Seven impenetrable particles of unequal masses

Point particles of masses 1, 3, 2, 1, 6, 3 and 4 keep that order in a hard box of length 1. H = −Σ(1/mᵢ)∂ᵢ², and ψ vanishes at every contact, so this is a billiard in a 7-simplex. Bound its ground energy E, in units of π².

Bounds are rounded outwards (lower ones down, upper ones up). Percentages come from the printed bounds.

Equal masses m are free fermions with E = 140/m, and adding mass lowers E, so 70/3 ≤ E ≤ 140.

Let s₀, …, s₇ be the gaps. Their product φ is positive, and its local energy Hφ/φ, whose minimum is a lower bound (Barta), is 2/(s₀s₁) + 2/(3s₁s₂) + 1/(s₂s₃) + 2/(s₃s₄) + 1/(3s₄s₅) + 2/(3s₅s₆) + 1/(2s₆s₇). Apply AM–GM with the weights (8, 3, 4, 7, 2, 4, 4)/32. The resulting monomial is least at s = (8, 11, 7, 11, 9, 6, 8, 4)/64, so π²E ≥ 8×32³/(4⁴·6⁶·7¹⁴·8²⁸·9¹²·11²²·12⁶·16⁴)^(1/32), or E ≥ 41.35.

Dropping the kinetic energy of every (k + 1)-th particle turns it into a wall that may stand anywhere. A block between walls costs e/length², and by Hölder the blocks together cost at least (Σ∛e)³. Unequal blocks are triangles and tetrahedra, certified by finite elements. Their e and all cube roots are rounded down.

k | frozen particles | blocks' masses and e | cost
1 | 1, 3, 5, 7 | (3) 1/3; (1) 1; (3) 1/3 | (0.693 + 1 + 0.693)³ ≥ 13.58
1 | 2, 4, 6 | (1) 1; (2) 1/2; (6) 1/6; (4) 1/4 | (1 + 0.793 + 0.550 + 0.629)³ ≥ 26.25
2 | 1, 4, 7 | (3, 2) 2.062; (6, 3) 1.214 | (1.272 + 1.066)³ ≥ 12.78
2 | 2, 5 | (1) 1; (2, 1) 3.643; (3, 4) 1.450 | (1 + 1.538 + 1.131)³ ≥ 49.39
2 | 3, 6 | (1, 3) 3.111; (1, 6) 2.475; (4) 1/4 | (1.459 + 1.352 + 0.629)³ ≥ 40.70
3 | 1, 5 | (3, 2, 1) 8.116; (3, 4) 1.450 | (2.009 + 1.131)³ ≥ 30.95
3 | 2, 6 | (1) 1; (2, 1, 6) 6.729; (4) 1/4 | (1 + 1.887 + 0.629)³ ≥ 43.46
3 | 3, 7 | (1, 3) 3.111; (1, 6, 3) 6.416 | (1.459 + 1.858)³ ≥ 36.49
3 | 4 | (1, 3, 2) 8.346; (6, 3, 4) 3.381 | (2.028 + 1.500)³ ≥ 43.91

Each particle moves in k of its k + 1 rows, so E ≥ 13.58 + 26.25 ≥ 39.83, E ≥ (12.78 + 49.39 + 40.70)/2 ≥ 51.43 and E ≥ (30.95 + 43.46 + 36.49 + 43.91)/3 ≥ 51.60. From above, try Πsᵃ, with a power a for each gap.

gap | adjacent Σ1/m | a | Σ(1/m)/(2a − 1) | mean s
s₀ | 1 | 3/2 | 1/2 | 4/31 = 0.129
s₁ | 1 + 1/3 = 4/3 | 7/4 | 8/15 | 4.5/31 = 0.145
s₂ | 1/3 + 1/2 = 5/6 | 3/2 | 5/12 | 4/31 = 0.129
s₃ | 1/2 + 1 = 3/2 | 7/4 | 3/5 | 4.5/31 = 0.145
s₄ | 1 + 1/6 = 7/6 | 3/2 | 7/12 | 4/31 = 0.129
s₅ | 1/6 + 1/3 = 1/2 | 5/4 | 1/3 | 3.5/31 = 0.113
s₆ | 1/3 + 1/4 = 7/12 | 5/4 | 7/18 | 3.5/31 = 0.113
s₇ | 1/4 | 1 | 1/4 | 3/31 = 0.097

With Σ(2a + 1) = 31 and the fourth column's sum, Dirichlet's integral gives π²E ≤ 30×29×(649/180)/4. A polynomial factor improves on it:

degree | terms | E ≤ | excess over 51.60 | time
0 | 1 | 79.46 | 54% | 6 ms
1 | 8 | 78.41 | 52% | 7 ms
2 | 36 | 72.02 | 40% | 10 ms
3 | 120 | 70.28 | 36% | 20 ms

So 51.60 ≤ E ≤ 70.28, where the lower bound is that of k = 3. The last trial state has the mean gaps (0.131, 0.146, 0.128, 0.154, 0.140, 0.106, 0.110, 0.085).